A one-dimensional cluster A₂B with contact forces

The real line holds two bosons A of mass 4 and one particle B of mass 5. H = Σpᵢ²/2mᵢ + Σgᵢⱼδ(xᵢ − xⱼ) over three pairs (ħ = 1), where g(AA) = −1 and g(AB) = −2. Is A₂B stable, and where is the bottom E of its spectrum?

Decimal bounds, including those on the margin of stability, are rounded outwards (lower ones down, upper ones up). Percentages come from the printed bounds.

A pair of reduced mass μ has the cusp exp(−κ|x|), with κ = −μg: κ(AA) = 1 × 2 = 2 and κ(AB) = 2 × 20/9 = 40/9. So A₂ is bound at −½ × 2 × 1 = −1 and AB is bound at −½ × 40/9 × 2 = −40/9.

Hall–Post: the internal kinetic energy is the sum of the pairs' relative ones with weights (mᵢ + mⱼ)/13, and each weight divides that pair's energy. That gives E ≥ −1/(8/13) − 2 × (40/9)/(9/13) = −9373/648 ≥ −14.4646.

Barta: E is at least the least Hψ/ψ of any positive ψ. The product ψ of the three cusps cancels every δ, and decays in each gap at the rate a = Σκ of the pairs spanning it. With vᵢ = −∂ᵢ ln ψ/mᵢ, the two orderings up to reflection have
ordering | a | v | Hψ/ψ = −Σ½mv² | probability
AAB | 58/9, 80/9 | −29/18, −11/18, 16/9 | −841/162 − 121/162 − 640/81 = −1121/81 | 29/49
ABA | 58/9, 58/9 | −29/18, 0, 29/18 | −841/162 − 841/162 = −841/81 | 20/49
The least value, in AAB, proves E ≥ −1121/81 ≥ −13.8396. The probabilities go as 1/Πa, halved for ABA with no separate mirror image, and averaging gives E ≤ −87/7 ≤ −12.4285.

The v need not be a gradient. Squaring ∂ᵢ + mᵢvᵢ proves E ≥ −max Σ½mv² whenever the separation speeds of two neighbours, before and after their exchange, add up to at least −2g: 2 for AA and 4 for AB. The optimum rounds to this, with v reversed and negated in mirror images.
ordering | v | Σ½mv²
AAB | −1.55, −0.55, 1.68 | 12.466
ABA | −1.77, 0, 1.77 | 12.5316
In AAB, for instance, AA has 2 × 1 = 2 and AB has 2.23 + 1.77 = 4 with ABA. Hence E ≥ −12.5316.

For an upper bound, let the rate in a gap depend freely on the two groups that it separates: a = 6.6 for A–AB and 8.6 for B–A₂.
ordering | probability | v | Σ½mv² | contacts Σga
AAB | 0.6055 | −1.65, −0.5, 1.72 | 13.34 | −6.6 − 17.2 = −23.8
ABA | 0.3945 | −1.65, 0, 1.65 | 10.89 | −13.2 − 13.2 = −26.4
The unrounded entries give E ≤ −12.4515, and sums of 3, 8 and 24 such functions, with identical particles told apart and then symmetrized, give −12.4620, −12.4653 and −12.4657 (0.54 s).

Against E ≤ −12.4657, relative gaps are 16% for Hall–Post, 11% for Barta and 0.20% for the unrounded v, whose bound is −12.4905 (7 ms). Uncertified, the optimum's multipliers (and the trial state) give probability 0.627 (0.613) to AAB and 0.373 (0.387) to ABA, while ⟨δ⟩ is 3.89 (3.96) for AA and 5.27 (5.24) for AB.

Thresholds are −40/9 for A + AB and −1 for B + A₂. So A₂B is stable, by at least 8.0212 and at most 8.0461, against A + AB.